Moment hierarchy for the spin-1/2 anisotropic XY model in a field on an eight-coordinated hexagonal net, J = (1, 0.6), η = 0.5, h = 1.2

Spins 1/2 with Pauli matrices X, Y, Z sit on an infinite eight-coordinated hexagonal net. Its 3D cell has three sites (A1 to A3), and A2(1,1,0) is A2 shifted by (1,1,0) cells. Each cell's twelve bonds form two symmetry classes:
class 1, J₁ = 1: A1–A2, A1–A2(1,1,0), A1–A3, A1–A3(1,0,0), A2–A3(0,0,−1), A2–A3(0,−1,−1) (making a connected net)
class 2, J₂ = 0.6: A1–A2(1,0,0), A1–A2(0,1,0), A1–A3(0,−1,0), A1–A3(1,1,0), A2–A3(1,0,−1), A2–A3(−1,−1,−1) (making separate nets)
H = Σ J (XᵢXⱼ + η YᵢYⱼ) − h Σ Zᵢ counts each bond once, with η = 0.5 and h = 1.2. Bound the ground-state energy per site, e.

Bounds and proved ranges are rounded outwards (lower ends down, upper ends up). Gaps and percentages come from the printed numbers.

Let x₁, x₂ be the means of ⟨XX⟩ over each class, y₁, y₂ those of ⟨YY⟩ over each class and m that of ⟨Z⟩ over the sites. Then e = 2x₁ + 1.2 x₂ + y₁ + 0.6 y₂ − 1.2 m. Squares give a first bound. Products are symmetrized, so that anticommuting strings cancel, and a string outside H is bounded by ±1.
Call A1 site 0 and A2, A3, A3(1,0,0), A2(1,1,0), A2(1,0,0), A2(0,1,0), A3(0,−1,0), A3(1,1,0) sites 1 to 8, with T₁ = X₀X₁+X₀X₂+X₀X₃+X₀X₄, T₂ = X₀X₅+X₀X₆+X₀X₇+X₀X₈, T₃ = Y₀Y₁+Y₀Y₂+Y₀Y₃+Y₀Y₄, T₄ = Y₀Y₅+Y₀Y₆+Y₀Y₇+Y₀Y₈ and T₅ = Z₀. For V = −3.19 − 0.42 T₁ − 0.25 T₂ − 0.21 T₃ − 0.13 T₄ + T₅,
  0 ≤ V² = 10.1761 + 2.6796 T₁ + 1.595 T₂ + 1.3398 T₃ + 0.8294 T₄ − 6.38 T₅ + 0.1764 T₁² + 0.21 T₁T₂ + 0.1764 T₁T₃ + 0.1092 T₁T₄ − 0.84 T₁T₅ + 0.0625 T₂² + 0.105 T₂T₃ + 0.065 T₂T₄ − 0.5 T₂T₅ + 0.0441 T₃² + 0.0546 T₃T₄ − 0.42 T₃T₅ + 0.0169 T₄² − 0.26 T₄T₅ + T₅².
On average T₁ = 4x₁, T₂ = 4x₂, T₃ = 4y₁, T₄ = 4y₂, T₅ = m, T₁² ≤ 16, T₁T₂ ≤ 16, T₁T₃ ≤ 4, T₁T₄ = 0, T₁T₅ = 0, T₂² ≤ 16, T₂T₃ = 0, T₂T₄ ≤ 4, T₂T₅ = 0, T₃² ≤ 16, T₃T₄ ≤ 16, T₃T₅ = 0, T₄² ≤ 16, T₄T₅ = 0 and T₅² = 1, so 10.7184 x₁ + 6.38 x₂ + 5.3592 y₁ + 3.3176 y₂ − 6.38 m ≥ −21.1737.
Multiplying by 0.1866 gives e ≥ −3.95102 + R, with the remainder R = −0.00006 x₁ + 0.0095 x₂ − 0.00003 y₁ − 0.01907 y₂ − 0.0095 m (rounded away from zero). Since x₁ ≤ 1, x₂ ≥ −1, y₁ ≤ 1, y₂ ≤ 1 and m ≤ 1, R ≥ −0.03816. So e ≥ −3.9892.

Any state bounds e from above. These repeat a unit along the given cell vectors, perhaps with commuting or disjoint gates on top, so that interval arithmetic can evaluate them on the infinite lattice.
optimized unit | repeated by | e ≤
six unentangled spins | (1,0,0) (0,1,0) (0,0,2) | −3.3125 + 10⁻⁶
six spins with 24 commuting gates exp(−iθSᶻSᶻ), one a bond, in local axes | (1,0,0) (0,1,0) (0,0,2) | −3.3390
one 12-site cluster | (1,2,0) (1,1,−2) (1,0,0) | −3.3247
one 12-site cluster joined by three 4-site gates | (1,2,0) (1,1,−2) (1,0,0) | −3.3326

The matrix ⟨P†Q⟩ over any list of operators is positive semidefinite in every state. A ground state averaged over symmetries keeps its energy, so entries can be equated under translations and 12 point operations, and many vanish or coincide by spin symmetries and time reversal. Optimizing over the remaining entries, or moments, is a semidefinite program, whose dual certificate is verified in interval arithmetic. The list is centred on A1, with 1 included, and reach is the sum of an operator's sites' distances from the centre, in bonds. For example, with A1, A2, A2(1,0,0), A3 as sites 0 to 3, the matrix's real part includes
P \ Q | X₀ | X₁ | X₂ | iZ₀Y₂ | iZ₀Y₃
X₀ | 1 | x₁ | x₂ | y₂ | y₁
X₁ | x₁ | 1 | ⟨X₁X₂⟩ | 0 | 0
X₂ | x₂ | ⟨X₁X₂⟩ | 1 | −⟨Z₀Z₂⟩ | 0
iZ₀Y₂ | y₂ | 0 | −⟨Z₀Z₂⟩ | 1 | ⟨Y₂Y₃⟩
iZ₀Y₃ | y₁ | 0 | 0 | ⟨Y₂Y₃⟩ | 1

rung | operators added (how many) | moments | e ≥ | relative gap to −3.3390 | uncertified x₁, x₂, y₁, y₂, m | seconds
1 | X, Y, Z to reach 1 (27); H's own bond strings to reach 1 (16) | 56 | −3.5806 | 7.2% | −0.89, −0.89, −0.43, −0.42, 0.04 | <0.1
2 | X, Y, Z to reach 2 (117) | 268 | −3.5798 | 7.2% | −0.89, −0.89, −0.43, −0.43, 0.03 | 0.1
3 | other Pauli strings on bonds to reach 1 (56) | 528 | −3.3498 | 0.32% | −0.95, −0.95, −0.06, −0.03, 0.19 | 0.3
4 | X, Y, Z to reach 3 (351); H's own bond strings to reach 3 (128) | 2856 | −3.3450 | 0.18% | −0.95, −0.95, −0.05, −0.03, 0.18 | 13

Starting from rung 3's −3.3498, each group of operators is either dropped or extended by one shell, and the extensions' gains were used to choose rung 4:
operators | e ≥ if dropped | next reach (how many) | moments | e ≥ if extended
X, Y, Z | −3.3798 | 3 (351) | 1574 | −3.3480
H's own bond strings | −3.3498 | 3 (128) | 1666 | −3.3473
other Pauli strings on bonds | −3.5798 | not run | – | –
Dropping other Pauli strings on bonds costs most, 0.23 or 2130% of that rung's gap. Of the extensions that were run, that of H's own bond strings gains most, 0.0025 or 23% of that rung's gap.

Rung 4 raises the −3.9892 worked out above to −3.3450, with a separate certificate that isn't printed. So −3.3450 ≤ e ≤ −3.3390, which is 0.0265 to 0.0325 below the unentangled state's −3.3125. Diagonalizing 12 sites with periods (2,0,0) (0,2,0) (0,0,1) gives an uncertified −1.6652, which the upper bound rules out for the infinite lattice. Minimizing and maximizing a mean under rung 3 and e ≤ −3.3390 bounds it too.
symmetry-averaged mean | rung 4, uncertified | best trial state | proved range
x₁ | −0.955 | −0.958 | −0.976 to −0.924
x₂ | −0.954 | −0.958 | −0.975 to −0.920
y₁ | −0.053 | −0.043 | not run
y₂ | −0.032 | −0.024 | not run
m | 0.183 | 0.181 | 0.129 to 0.247
XX on A1–A1(1,0,0) (2 steps) | 0.955 | not run | 0.920 to 0.976
XX on A1–A1(0,1,0) (2 steps) | 0.955 | not run | 0.918 to 0.977
XX on A1–A2(−1,0,0) (3 steps) | −0.954 | not run | −0.977 to −0.913
XX on A1–A1(0,0,1) (3 steps) | −0.954 | not run | not run

At other values of h, rung 3 and a state with commuting gates, its repeating unit and angles chosen afresh for each row, give these bounds, beside some of the rung's uncertified means:
h | e ≥ | e ≤ | relative gap | m | XX on A1–A1(1,0,0)
0.45 | −3.2538 | −3.2459 | 0.24% | 0.07 | 0.98
0.7 | −3.2758 | −3.2675 | 0.25% | 0.11 | 0.97
0.95 | −3.3078 | −3.2985 | 0.28% | 0.15 | 0.96
1.45 | −3.4018 | −3.3889 | 0.38% | 0.23 | 0.94
1.7 | −3.4636 | −3.4484 | 0.44% | 0.27 | 0.92
2.2 | −3.6167 | −3.5960 | 0.58% | 0.35 | 0.87